Frustrating spins 1/2 and 3/2 on a pair of butterflies sharing a body site

Sites 1, 3 have spin s = 1/2; sites 2, 4, 5, 6, 7 have spin s = 3/2. H = Σ J Sᵢ·Sⱼ over 10 bonds:
J = 2 on 1–4, 1–5, 3–6, 3–7
J = 1 on 1–2, 2–3
J = x on 2–4, 2–5, 2–6, 2–7
As x rises from 0, bound the first point x* at which the ground state's total spin changes.

Bounds are rounded outwards (lower ones down, upper ones up), and the intercepts and slopes of the states' lines are rounded up. Percentages come from the printed bounds.

Write H = A + xB. For x ≤ 0, Lieb–Mattis applies to the sublattices {1,3} and {2,4,5,6,7}, of spins 2×1/2 = 1 and 5×3/2 = 15/2, so S = 13/2. Let E be the lowest energy with S = 13/2, and F that of the other 8 sectors. Certified diagonalization (<0.1 s) gives, at x = 0:
S | multiplets | energy ≥ | slope ⟨B⟩ ≤
5/2 | 136 | −8.461 | 2.143
7/2 | 116 | −8.682 | 3.851
9/2 | 80 | −8.895 | 5.536
11/2 | 44 | −9.102 | 7.203
13/2 | 19 | −9.304 | 8.857
15/2 | 6 | −1.001 | 9.001
17/2 | 1 | 7.499 | 9.001
The 2 sectors left out have energy ≥ −8.228.

Split B into solvable pieces, with S(…) summing spins:
  S₂·S(4,5,6,7) ≥ −(3/2)×(6 + 1) = −10.5
So B ≥ −10.5. By Weyl, F ≥ −9.102 − 10.5x while E's state at x = 0 gives E ≤ −9.303 + 8.857x, so x* ≥ 0.201/19.357 ≥ 0.0103.

E and F are concave, so they lie above their chords and below their states' lines ⟨A⟩ + x⟨B⟩. The spin holds while one of E's lines is under F's chords, and has changed once one of F's lines is under E's chords. A coarse scan first finds the spin changed at x = 0.5, so start there.
x = 0.5: E ≥ −4.883 with line −9.293 + 8.822x, and F ≥ −11.871 (S = 7/2) with line −6.757 − 10.226x.
  −9.303 + 8.857x minus F's chord is −0.201 at 0 and 6.9965 at 0.5, so x* ≥ 0.5×0.201/7.1975 ≥ 0.013.
  S = 11/2's line from x = 0, −9.101 + 7.203x, minus E's chord is 0.203 at 0 and −0.6165 at 0.5, so x* ≤ 0.5×0.203/0.8195 ≤ 0.13.
x = 0.1: E ≥ −8.418 with line −9.302 + 8.851x, and F ≥ −8.382 (S = 11/2) with line −9.1 + 7.191x.
  [0, 0.1] is safe: at worst, at 0.1, −8.417 < −8.382.
  −9.303 + 8.857x minus F's chord is −0.0353 at 0.1 and 6.9965 at 0.5, so x* ≥ 0.1 + 0.4×0.0353/7.0318 ≥ 0.102.
  −9.1 + 7.191x minus E's chord is 0.0371 at 0.1 and −0.6215 at 0.5, so x* ≤ 0.1 + 0.4×0.0371/0.6586 ≤ 0.123.
x = 0.13: E ≥ −8.1523 with line −9.3026 + 8.8492x, and F ≥ −8.2137 (S = 11/2) with line −8.4005 + 1.4377x.
  −9.3026 + 8.8492x minus F's chord is −0.03568 at 0.1 and 0.061496 at 0.13, so x* ≥ 0.1 + 0.03×0.03568/0.097176 ≥ 0.111.
  −8.4005 + 1.4377x minus E's chord is 0.16127 at 0.1 and −0.061299 at 0.13, so x* ≤ 0.1 + 0.03×0.16127/0.222569 ≤ 0.122.
x = 0.115: E ≥ −8.285 with line −9.3027 + 8.8501x, and F ≥ −8.2739 (S = 11/2) with line −9.1005 + 7.1886x.
  [0.1, 0.115] is safe: at worst, at 0.115, −8.284 < −8.274.
  −9.3026 + 8.8492x minus F's chord is −0.011042 at 0.115 and 0.061496 at 0.13, so x* ≥ 0.115 + 0.015×0.011042/0.072538 ≥ 0.1172.
  −8.4005 + 1.4377x minus E's chord is 0.0498355 at 0.115 and −0.061299 at 0.13, so x* ≤ 0.115 + 0.015×0.0498355/0.1111345 ≤ 0.1218.
x = 0.12: E ≥ −8.2408 with line −9.3026 + 8.8498x, and F ≥ −8.238 (S = 11/2) with line −9.1004 + 7.1879x.
  [0.115, 0.12] is safe: at worst, at 0.12, −8.240 < −8.238.
  −9.3026 + 8.8492x minus F's chord is −0.002696 at 0.12 and 0.061496 at 0.13, so x* ≥ 0.12 + 0.01×0.002696/0.064192 ≥ 0.1204.
x = 0.122: E ≥ −8.2231 with line −9.3026 + 8.8497x, and F ≥ −8.2252 (S = 11/2) with line −8.4005 + 1.4379x.
  −9.3026 + 8.8492x minus F's chord is −0.002696 at 0.12 and 0.0022024 at 0.122, so x* ≥ 0.12 + 0.002×0.002696/0.0048984 ≥ 0.1211.
x = 0.1214: E ≥ −8.2284 with line −9.3026 + 8.8497x, and F ≥ −8.2279 (S = 11/2) with line −9.1004 + 7.1877x.
  [0.12, 0.1214] is safe: at worst, at 0.1214, −8.2283 < −8.2279.
  −9.3026 + 8.8492x minus F's chord is −0.00040712 at 0.1214 and 0.0022024 at 0.122, so x* ≥ 0.1214 + 0.0006×0.00040712/0.00260952 ≥ 0.1214.

So 0.1214 ≤ x* ≤ 0.1218. The width is 0.33% of the lower end, and Weyl's bound reached 8.5% of that end. To first order in x, S = 11/2 would cross at (−9.102 + 9.304)/(8.857 − 7.203) ≈ 0.122. Classical spins start to cant near 0.133. Further diagonalization finds a ground state with S = 11/2 at x = 0.122; S = 7/2 at x = 0.5, 1, 1.5, 2, 3, 5 and 10.